Ground-state energy of soft matter on a line with the soft-core repulsion 1/(1 + r¹²)

Identical classical particles lie on a line at mean density 1, with the pair energy v(r) = 1/(1 + r¹²). They may coincide. Bound e₀, the infimum of the energy per particle e over all periodic configurations, with any cell and any number of particles in it.

Bounds are rounded outwards (lower ones down, upper ones up). Unless stated otherwise, gaps come from the printed bounds, and shares of the gap are rounded so that they add up.

Poisson summation gives, for any smooth and rapidly falling radial h,
e = [ĥ(0) − h(0)]/2 + ½ Σ n (v − h)(r) + ½ Σ m ĥ(k),
where n is the mean number of partners at distance r, m ≥ 0 is the Bragg intensity at |k| > 0 (1 for each reciprocal vector of a lattice), and transforms use exp(−2πik·x). The first term is Cohn and Kumar's bound if h ≤ v and ĥ ≥ 0. Numerically v̂(0) = 2.023, and v̂ dips to −0.35 at k = 0.70, so h = v isn't allowed. The evenly spaced crystal has its first Bragg shell at 1.000, and putting that at the dip would take (1.000/0.70) = 1.4 particles per site.

The best trial crystal from a wider scan, and four of its rivals, with each pair on a site costing v(0) = 1. Both v and e use the unrounded r, and e covers all shells, with the tail bounded.
crystal | per site | first three r (n) on other sites | v(r) | e, at most
trimerized (gaps 9:9:2) | 1 | 0.3 (0.67), 1.35 (1.33), 1.65 (1.33) | 1.00, 0.0266, 0.00245 | 0.3527
evenly spaced | 1 | 1 (2), 2 (2), 3 (2) | 0.500, 0.000244, 1.88×10⁻⁶ | 0.501
evenly spaced | 2 | 2 (4), 4 (4), 6 (4) | 0.000244, 6.0×10⁻⁸, 4.6×10⁻¹⁰ | 0.501
evenly spaced | 3 | 3 (6), 6 (6), 9 (6) | 1.88×10⁻⁶, 4.6×10⁻¹⁰, 3.5×10⁻¹² | 1.001
evenly spaced | 4 | 4 (8), 8 (8), 12 (8) | 6.0×10⁻⁸, 1.5×10⁻¹¹, <10⁻¹² | 1.51
Thick alternating slabs of two crystals do better: evenly spaced with 2 per site (volume 0.68 per particle, e ≤ 0.54875) and evenly spaced with 1 per site (volume 1.21 per particle, e ≤ 0.09220). The lever rule gives them 21/53 and 32/53 of the particles, so e₀ ≤ 0.2731.

A certificate of degree 3. With x = 0.5πr² and y = πk²/0.5, the transform takes x, x², x³ times e⁻ˣ to 0.5 − y, 0.75 − 3y + y², 1.875 − 11.25y + 7.5y² − y³ times 0.5^(−1/2) e⁻ʸ. So
h = (0.999 + 0.124x + 0.0528x² − 0.0602x³) e⁻ˣ has
ĥ = 0.5^(−1/2) (0.987725 + 0.39485y − 0.3987y² + 0.0602y³) e⁻ʸ.
Interval arithmetic proves h ≤ v and ĥ ≥ 0. It's nearly tight at r = 0 (v = 1.000, h = 0.9990), r = 1.28 (v = 0.04916, h = 0.04894) and k = 0.79 (ĥ = 0.00099). With ĥ(0) = 1.3969 it gives e₀ ≥ 0.198.

Higher degrees, verified in the same way, with the best of five widths. Gaps are relative to the upper bound. The shells (uncertified) are the first with a weight over 0.001 in the relaxed optimum, the cheapest n, m ≥ 0 that obey Poisson's formula to that degree. No configuration need have them.
degree | x/πr² | r (n) | k (m) | lower bound | gap | seconds (for that width)
3 | 0.5 | 0 (0.27), 1.28 (2.6) | 0.792 (2.07) | 0.2003 | 27% | 0.05
7 | 0.5 | 0 (0.28), 1.283 (2.57), 2.566 (2.57) | 0.779 (2), 1.561 (2.05) | 0.2029 | 26% | 0.07
15 | 0.8 | 0 (0.28), 1.283 (2.57), 2.566 (2.57) | 0.779 (2), 1.559 (2) | 0.2029 | 26% | 0.1
Degrees 27 and 41 gave no better verified bound. So 0.2029 ≤ e₀ ≤ 0.2731.

The gap, from unrounded values, shell by shell in the best trial state (within a slab, m is multiplied by its density):
crystal, per site | shell | n or m | share of gap
evenly spaced, 2 | r = 0 | 1 | under 0.1%
evenly spaced, 2 | r = 1.36 | 4 | 1.3%
evenly spaced, 2 | k = 0.735 | 2.94 | 0.3%
evenly spaced, 2 | k = 1.471 | 2.94 | 6.0%
evenly spaced, 1 | r = 1.21 | 2 | 4.6%
evenly spaced, 1 | r = 2.42 | 2 | 2.0%
evenly spaced, 1 | k = 0.826 | 1.65 | under 0.1%
evenly spaced, 1 | k = 1.653 | 1.65 | 3.1%
The density difference between the slabs, which is intensity near k = 0, supplies 81.8%. Farther shells supply 0.9%.

The last h also proves e₀ ≥ 0.7029ρ − 0.5 at every density ρ. If no two particles are closer than r₀, h ≤ v is only needed beyond it, and degree 41 gives e ≥ 0.2206 for r₀ = 0.2, e ≥ 0.2384 for r₀ = 0.3 and e ≥ 0.2774 for r₀ = 0.5. So no configuration that keeps all particles 0.5 apart can reach e₀.

The relaxed optimum ignores that particles are indivisible. Its shells, unrounded, give the count X in a random interval of length 1.3 the variance 0.022, but an integer with that mean has at least 0.21. Averaging (X − 1)(X − 2) ≥ 0 gives Yamada's condition Σ n γ(r) ≥ 0.6, where γ is the overlap of two such windows, which ends at r = 1.3. So h + λγ ≤ v adds 0.3λ to the bound. With λ ≈ 0.61 and a new h of degree 15, 0.2459 ≤ e₀ ≤ 0.2731, which closes 61% of the gap. The first shells move to r (n) = 0 (0.45), 1.223 (0.25), 1.477 (2.68), 2.91 (2.87).